The transverse-field Ising model on an 8-site fragment of the square lattice, at Γ = 2

With Pauli matrices on 8 sites, H = C − Γ Σ Xᵢ and C = Σ J ZᵢZⱼ over 10 bonds:
J = 1 on 1–2, 1–4, 2–3, 2–5, 3–6, 4–5, 4–7, 5–6, 5–8, 7–8
Bound the lowest energy E₀.

Bounds are rounded outwards (lower ones down, upper ones up), and the values g(b) are rounded down before they are summed. Errors come from the printed bounds.

C is least, −10, in 2 configurations, such as {1,3,5,7} down. So −10 − 8×2 = −26 ≤ E₀ ≤ −16, the energy with every X = 1. Give each site half of its bonds' energy, of size at most ½Σ|J|. Xᵢ anticommutes with that, so E₀ ≥ −5×√(2² + 1²) − 2×√(2² + 1.5²) − √(2² + 2²) ≥ −19.009.

No off-diagonal element is positive, so E₀ ≥ min Hψ/ψ over configurations, for any ψ > 0 (Barta). Take ψ = r^(C/2) with r = 0.793. If flipping site i raises C by 2bᵢ, then Hψ/ψ = Σ g(bᵢ) with g(b) = −b/2 − 2×0.793ᵇ, which is at least −2.791 at b = 4, −2.498 at 3, −2.258 at 2, −2.086 at 1, −2 at 0, −2.023 at −1, −2.181 at −2, −2.511 at −3, −3.058 at −4. The worst configuration at each value of C:
C | configurations | down spins of the worst | Hψ/ψ
−10 | 2 | {1,3,5,7} | g(4) + 2g(3) + 5g(2) ≥ −19.077
−6 | 14 | {1,3,5} | g(4) + g(3) + 3g(2) + g(1) + g(0) + g(−2) ≥ −18.33
−4 | 24 | {1,2,3,5,7} | g(3) + 4g(2) + 2g(0) + g(−3) ≥ −18.041
−2 | 48 | {1,3,7} | 3g(2) + 2g(1) + 2g(0) + g(−4) ≥ −18.004
0 | 80 | {2,6} | g(3) + 2g(2) + 2g(0) + 2g(−2) + g(−3) ≥ −17.887
2 | 48 | {1,3} | 2g(2) + g(1) + g(0) + g(−1) + 2g(−2) + g(−4) ≥ −18.045
4 | 24 | {2} | g(3) + 2g(0) + 4g(−2) + g(−3) ≥ −17.733
6 | 14 | {3} | g(2) + g(0) + g(−1) + 3g(−2) + g(−3) + g(−4) ≥ −18.393
10 | 2 | {} | 5g(−2) + 2g(−3) + g(−4) ≥ −18.985
So Barta's bound is E₀ ≥ −19.077.

The eigenvector certifies −17.44884 ≤ E₀ ≤ −17.44883. It has mean X ≈ 0.88, and weight ≈ 0.13 on the 2 minima of C. Optimized Barta and Rayleigh bounds, with sizes counted after symmetry, and errors from that upper end relative to the 1.44883 that it gains below −16:
  log ψ ∝ C (1 parameter): −19.054 (111%) and −17.372 (5.3%)
  a weight per bond (5 parameters): −18.913 (101%) and −17.374 (5.2%)
  + ZᵢZⱼ at distance 2 (12 parameters): −17.827 (26%) and −17.4411 (0.53%)
  + all ZᵢZⱼ (16 parameters): −17.641 (13%) and −17.4466 (0.15%)
  + any function of each bᵢ (19 parameters): −17.554 (7.3%) and −17.44790 (0.064%)
Minimizing ⟨H⟩ subject only to ⟨O†O⟩ ≥ 0 needs no enumeration. It gives −17.581 (9.1%; 53 moments) with O spanned by 1 and single Paulis, −17.581 (9.1%; 97 moments) with bond ZZ too and −17.4546 (0.40%; 484 moments, 0.2 s) with all bond strings.

The two simple lower bounds at other fields, each retuned:
Γ | anticommutation ≥ | r | Barta ≥ | E₀ ≤
0.25 | −10.22 | 0.431 | −10.29 | −10.10
1 | −12.92 | 0.668 | −13.03 | −11.76
3 | −26.13 | 0.8512 | −26.15 | −24.88
10 | −80.68 | 0.9514 | −80.68 | −80.25